A particle in a floor plan of eleven rectangles

· A B C D ·
E F G · H I
J K · · · ·

The columns are 3, 4, 3, 4, 2 and 4 wide, and the rows, from the top, 2, 3 and 2 high. Bound the lowest eigenvalue λ of the continuum −∇² in the lettered region, with ψ = 0 on its walls. How is the kinetic energy shared between the directions?

Bounds, including the ranges in percent, are rounded outwards (lower ones down, upper ones up). Gaps and those ranges come from the printed bounds.

Enlarging the region lowers λ, so the enclosing 20×7 box gives λ ≥ π²(1/400 + 1/49) ≥ 0.2260. Rounding it into a disc of the same area 88 also lowers it (Faber–Krahn), so λ ≥ 2.4048²π/88 ≥ 0.2064. Along a wall-to-wall chord of length ℓ, the kinetic energy is at least π²/ℓ² per unit probability. Summed over the axis-parallel chords through a point, 1/ℓ² is 1/169 + 1/49 = 218/8281 in A; 1/100 + 1/49 = 149/4900 in F; 1/49 + 1/49 = 2/49 in K; 1/169 + 1/25 = 194/4225 in B and D; 1/100 + 1/25 = 1/20 in E and G; 1/49 + 1/25 = 74/1225 in J; and no less in C, H and I. So λ ≥ 218π²/8281 ≥ 0.2598.

The inscribed 7×5 rectangle ABFG gives λ ≤ 74π²/1225 ≤ 0.5963. A better trial state mixes the normalized ground states of three rectangles, each extended by zero: u₁ on ABFG (7×5, level 0.5963), u₂ on EFJK (7×5, level 0.5963) and u₃ on AFK (4×7, level 0.8183). Where they overlap, (∫uᵢuⱼ, ∫∇uᵢ·∇uⱼ) is (0.213, −0.0382) for u₁u₂; (0.598, 0.242) for u₁u₃ and u₂u₃. These are rounded to the safe side, and ψ = 5u₁ + 5u₂ + u₃ has ∫ψ² ≥ 73.61 and ∫|∇ψ|² ≤ 33.5633, so λ ≤ 0.4560.

Hersch's method gives each shared edge its own number p, and adds p∫ψ² over that edge to the energy on one side and −p∫ψ² on the other, which changes nothing in total. Each rectangle then separates into intervals with these Robin coefficients at their ends (∞ at walls), and λ is at least the lowest rectangle's level. The table gives each interval's two coefficients and its ground state, with rounded constants and coordinates measured within the rectangle, and adds up the exact levels, each rounded down.

rectangle | x ends: ground state | y ends: ground state | level ≥
A | (∞, 0.26): sin(0.510x) | (−0.42, ∞): sin(0.341(2−y)) | 0.260 + 0.116 = 0.376
B | (−0.26, 1.44): sin(0.0931(3−x) + 0.065) | (−0.22, ∞): sin(0.613(2−y)) | 0.008 + 0.375 = 0.383
C | (−1.44, 0.99): cosh(1.44(4−x) + 0.84) | (∞, ∞): sin(πy/2) | −2.074 + 2.467 = 0.393
D | (−0.99, ∞): sinh(0.946(2−x)) | (0.93, ∞): sin(1.13(2−y)) | −0.895 + 1.276 = 0.381
E | (∞, −0.38): sinh(0.219x) | (0.27, ∞): sin(0.654(3−y)) | −0.048 + 0.427 = 0.379
F | (0.38, 0.36): cos(0.384x − 0.78) | (0.42, 0.42): cos(0.480y − 0.72) | 0.147 + 0.229 = 0.376
G | (−0.36, ∞): sinh(0.165(3−x)) | (∞, 0.22): sin(0.635y) | −0.028 + 0.402 = 0.374
H | (∞, 0.85): sin(1.11x) | (∞, −0.93): sinh(0.923y) | 1.236 − 0.852 = 0.384
I | (−0.85, ∞): sinh(0.848(4−x)) | (∞, ∞): sin(πy/3) | −0.720 + 1.096 = 0.376
J | (∞, −0.27): sin(0.247x) | (∞, −0.27): sin(0.561y) | 0.060 + 0.314 = 0.374
K | (0.27, ∞): sin(0.514(4−x)) | (∞, −0.42): sin(0.341y) | 0.263 + 0.116 = 0.379

Hence λ ≥ 0.374, set by G and J. Subdividing tightens this. Each row below uses the optimal p on its grid for the lower bound, and Rayleigh–Ritz with piecewise biquadratic functions for the upper one. Graded parts grow as 1:3:5:… from both ends.

parts per side | numbers p | functions | lower | upper | gap/upper | time
1 | 12 | 25 | 0.377 | 0.425 | 11% | 7 ms
2 equal | 68 | 137 | 0.394 | 0.421 | 6.4% | 20 ms
4 equal | 312 | 625 | 0.405 | 0.419 | 3.3% | 40 ms
8 equal | 1328 | 2657 | 0.4116 | 0.4172 | 1.3% | 0.1 s
8 graded | 1328 | 2657 | 0.4137 | 0.4167 | 0.72% | 90 ms
16 graded | 5472 | 10945 | 0.41574 | 0.41657 | 0.20% | 0.6 s

The certificate's 0.374 closes 73% of the gap between the chords' 0.2598 and the upper bound 0.41657.

Let T be the ground state's kinetic energy along the x axis. Multiplying that term by t is the same as dividing lengths along the axis by √t, and the new level is at most 0.41657 + (t − 1)T.

t | lower | upper | hence
0.25 | 0.28486 | 0.28551 | T ≤ 0.176
0.64 | 0.3592 | 0.3604 | T ≤ 0.160
0.81 | 0.3863 | 0.3877 | T ≤ 0.160
1.21 | 0.4458 | 0.4474 | T ≥ 0.139
1.44 | 0.4784 | 0.4802 | T ≥ 0.140
4 | 0.8122 | 0.8152 | T ≥ 0.131

With 0.41574 ≤ λ ≤ 0.41657, T is 33% to 39% of λ along x (the best trial state has 35.8%).